Lower bounds from spin-reflection positivity for a star with 7 arms in the attractive Hubbard model

The eight sites have one orbital each, and the seven bonds are 1–2, 1–3, 1–4, 1–5, 1–6, 1–7 and 1–8. The Hamiltonian is H = −t Σ hᵢⱼ + U Σ nᵢ↑nᵢ↓, where hᵢⱼ = Σσ (c†ᵢσ cⱼσ + h.c.) hops along a bond. Here t = 1 and U = −6, so energies are in units of t.

E(N) is the lowest energy of this finite lattice model with N electrons. We certify E(8) and its even neighbours.

Bounds are rounded outwards (lower ones down, upper ones up), unless marked ≈. Differences and percentages come from the printed numbers.

Every multiplet of 8 electrons has a state with four of each spin. Its amplitudes form a 70×70 matrix W, indexed by the up and down occupations a and b. H acts as L(W) = TW + WT + D∘W, where T is the one-body operator for four spinless fermions, ∘ multiplies entries and D(a, b) = −6a·b. So D is minus a Gram matrix.

Replacing a Hermitian W by |W| can't raise that term and changes no other, so some lowest state has W₀ ⪰ 0 (Lieb). If W ≻ 0 and L(W) ⪰ eW, then E(8) tr(W₀W) = tr(W₀L(W)) ≥ e tr(W₀W). This matrix form of Barta's bound needs only 70×70 factorizations for 4,900 amplitudes. The one-electron levels are ±2.646 and 0 (six times). W = 1 has L(W) = 2T − 24, so the lowest four give e ≈ 2×(−2.646) − 24 = −29.292. The best determinant found gives −25.37770 and a converged Lanczos vector −26.32455. Errors below are measured from the latter, as shares of the correlation energy between the two, 0.94685.

The matrix exp(−βT) is a number-projected BCS state, and multiplying its entries by exp(−gD), a Gutzwiller factor, keeps it positive. With tr W² = 1 and δ = 10⁻⁷ added to the diagonal, the largest e and the Rayleigh quotient bracket E(8) (a dash is below −100):

β | g = 0 | g = 0.05 | g = 0.1 | g = 0.2 | g = 0.3
0.15 | [−27.6, −25.74] | [−27.9, −25.42] | [−28.2, −25.1] | [−28.7, −24.6] | [−28.9, −24.3]
0.3 | [−28.5, −26.266] | [−26.96, −26.12] | [−27.4, −25.83] | [−28.1, −25.1] | [−28.6, −24.6]
0.4 | [−36.1, −26.225] | [−26.56, −26.290] | [−27.00, −26.09] | [−27.8, −25.43] | [−28.4, −24.8]
0.7 | [–, −25.72] | [−32.1, −26.18] | [−26.70, −26.3157] | [−27.20, −25.86] | [−28.0, −25.1]
1.5 | [–, −25.1] | [−38, −25.75] | [−30.4, −26.14] | [−26.78, −26.06] | [−27.6, −25.42]
3 | [–, −25.0] | [−42, −25.67] | [−31.3, −26.10] | [−26.72, −26.07] | [−27.6, −25.45]

The best lower bound here, at β = 0.4 and g = 0.05, errs by 25%, and the best upper bound, at β = 0.7 and g = 0.1, by 0.93%.

After 3 Lanczos steps, W's eigenvalues begin 0.200, 0.200, 0.200, 0.200 and 0.200. With δ = 10⁻⁷ it proves −26.32456 ≤ E(8) ≤ −26.32455, in <0.01 s. Other sectors go the same way.

N | size of W | free electrons | E(N) ≥ | E(N) ≤ | E(N) − E(N − 2)
2 | 8 | −5.292 | −8.3246 | −8.3245 | –
4 | 28 | −5.292 | −14.3246 | −14.3245 | [−6.0001, −5.9999]
6 | 56 | −5.292 | −20.3246 | −20.3245 | [−6.0001, −5.9999]
8 | 70 | −5.292 | −26.3246 | −26.3245 | [−6.0001, −5.9999]
10 | 56 | −5.292 | −32.3246 | −32.3245 | [−6.0001, −5.9999]
12 | 28 | −5.292 | −38.3246 | −38.3245 | [−6.0001, −5.9999]

So at N = 8 the next pair costs −0.0002 to 0.0002 more than the last, against 0.000 for free electrons.